The dipole moment μ_y of umbelliferone from energy bounds alone

Umbelliferone, C₉H₆O₃, has the SMILES O=c1ccc2ccc(O)cc2o1, whose order numbers its heavy atoms. It is held planar, with these (y, z) in Å: O1 (1.40, −3.69), C2 (0.70, −2.70), C3 (−0.76, −2.68), C4 (−1.45, −1.51), C5 (−0.76, −0.25), C6 (−1.40, 1.01), C7 (−0.67, 2.18), C8 (0.74, 2.13), O9 (1.40, 3.31), C10 (1.40, 0.90), C11 (0.65, −0.28), O12 (1.33, −1.45), H on O9 (2.36, 3.15). The other hydrogens lie on the outer bisectors, with C–H = 1.09 Å. Ĥ is the Coulomb Hamiltonian of 6 of its 14 valence π electrons (78 electrons in all are frozen) in 8 orbitals: π₅² π₆² π₇² of Hartree–Fock (RHF) in 6-31G, and the 5 virtual π combinations closest to the STO-3G space. Its rounded integrals define a finite-basis problem, not the continuum one. Energies are in mEh, with totals counted from E(RHF) = −568.656 Eh. The Fock levels are π₅ −425 (23% on C4), π₆ −360 (35% on C10), π₇ −316 (22% on C5), π₈ 120 (25% on C4), π₉ 195 (32% on C11), π₁₀ 224 (18% on C2), π₁₁ 335 (23% on C3) and π₁₂ 447 (20% on C5). Percentages are uncertified weights of orbitals on atoms and, below, of vectors in excitations i → a of the RHF determinant (only the largest are listed).

ψ is the lowest of 1176 ¹A′ states (in Cs), and A is the dipole moment μ_y, Σqy over all charges q, about the centre of nuclear charge (in D). Operators are projected on these states. Enclose ⟨A⟩ in ψ from the concavity of the lowest energy of Ĥ + λA, using a sharp floor under the second level and these trial states, found anew at each λ in fixed orbitals: configuration interaction truncated by excitation rank. Bounds are rounded outwards. Widths are taken from the printed bounds; other table entries, intermediate steps and diagnostics use unrounded values.

As exceptions, the worked example's bounds on ⟨A⟩, its δ, each λ* and ratios quoted in the text come from the printed numbers. The Ritz bound U is rounded up, and Temple's L down.

Shell by shell, RHF gives −10.003 (frozen electrons) + 2×1.696 (π₅) + 2×0.131 (π₆) + 2×1.537 (π₇) ≈ −3.27. A's spectrum lies between A₋ = −32.8 and A₊ = 28. With ψ as a trial state, the lowest ¹A′ level of Ĥ + λ(A + 3.3) obeys E₀(λ) ≤ E₀(0) + λ(⟨A⟩ + 3.3). So ⟨A⟩ is enclosed by a Ritz bound U ≥ E₀(0) and Temple's L = E − σ²/(β − E) ≤ E₀(±λ), where E and σ are a trial state's mean energy and spread. β is the second level (at λ = 0, 31% π₇ → π₈) rounded down, and is proved by an untimed Cholesky factorization after lifting the lowest state. λ is in mEh per D.

CISDT (466 functions) has U = −49.6. At λ = 10, L = −59.18 − 48.701²/(191 + 59.18) ≈ −68.7, so ⟨A⟩ ≥ −3.3 + (−68.7 + 49.6)/10 ≈ −5.3. At λ = −10, L = −61.10 − 51.074²/(179 + 61.10) ≈ −72.0, so ⟨A⟩ ≤ −3.3 + (−49.6 + 72.0)/10 ≈ −1.0.
λ | E | σ | β | L | ⟨A⟩
−50 | −308.9 | 50.8 | −194 | −331.4 | ≤ 2.4
−20 | −92.9 | 47.2 | 139 | −102.5 | ≤ −0.6
−10 | −61.1 | 51.1 | 179 | −72.0 | ≤ −1.0
−5 | −52.8 | 52.2 | 190 | −64.0 | ≤ −0.4
−2 | −50.3 | 52.3 | 194 | −61.5 | ≤ 2.7
0 | −49.6 | 52.2 | 196 | −60.8 | –
2 | −49.8 | 51.9 | 197 | −60.8 | ≥ −8.9
5 | −51.7 | 51.0 | 196 | −62.3 | ≥ −5.9
10 | −59.2 | 48.7 | 191 | −68.7 | ≥ −5.3
20 | −91.0 | 42.4 | 159 | −98.3 | ≥ −5.8
50 | −336.8 | 43.0 | −101 | −344.7 | ≥ −9.3

Summed over excited states, the uncertified curvature −E₀″(0) is χ = 2×1.34²/333 (39% π₆ → π₈) + 2×3.21²/356 (28% π₇ → π₉) + 2×3.47²/404 (36% π₆ → π₉) + 2×3.16²/420 (20% π₇ → π₁₁) + … ≈ 0.207. If the uncertainty δ = U − L(0) = 11.2 and χ stayed constant, ±λ would give a width of 2δ/λ + χλ, which is least, 4.3, at λ* = √(22.4/0.207) ≈ 10. Of the actual 4.3, rounding aside, about 50% comes from curvature, 41% from the errors of L and the rest from the error of U.

For each trial space, trying round λ in a range set by λ*, the excitation gap and A's spread, and with the width in units of 0.0958, the distance from RHF's −3.2742 to the uncertified true −3.1784:
trial | dimension | ms each | δ | λ* | best λ tried | lower | upper | width
RHF | 1 | <0.1 | 210 | 45 | ±20 | −24 | 20 | 460
CISD | 136 | 1 | 15 | 12 | ±10 | −6.2 | −0.2 | 63
CISDT | 466 | 11 | 11 | 10 | ±10 | −5.3 | −1.0 | 45
CISDTQ | 901 | 68 | 0.31 | 1.7 | ±2 | −3.55 | −2.81 | 7.7
CISDTQ5 | 1126 | 130 | 0.13 | 1.1 | ±1 | −3.42 | −2.93 | 5.1

From CISDT to CISDTQ5, δ shrinks 85-fold and the width 8.8-fold. Every interval contains the RHF value, −3.274, so the direction of the correlation shift is not decided. ⟨A⟩ is negative, as CISD is the first to prove. Of the uncertified shift, 0.0958, changes of occupation (chiefly π₅ −0.034, π₆ −0.052, π₇ −0.055, π₈ +0.046 and π₉ +0.042) supply 0.0296. The other 0.0662 is off-diagonal, A_pq times the density matrix, with its largest terms from π₇–π₉ (2×3.16×(−0.0154) ≈ −0.097), π₆–π₁₀ (2×2.10×0.0108 ≈ 0.045) and π₅–π₈ (2×2.28×0.00819 ≈ 0.037).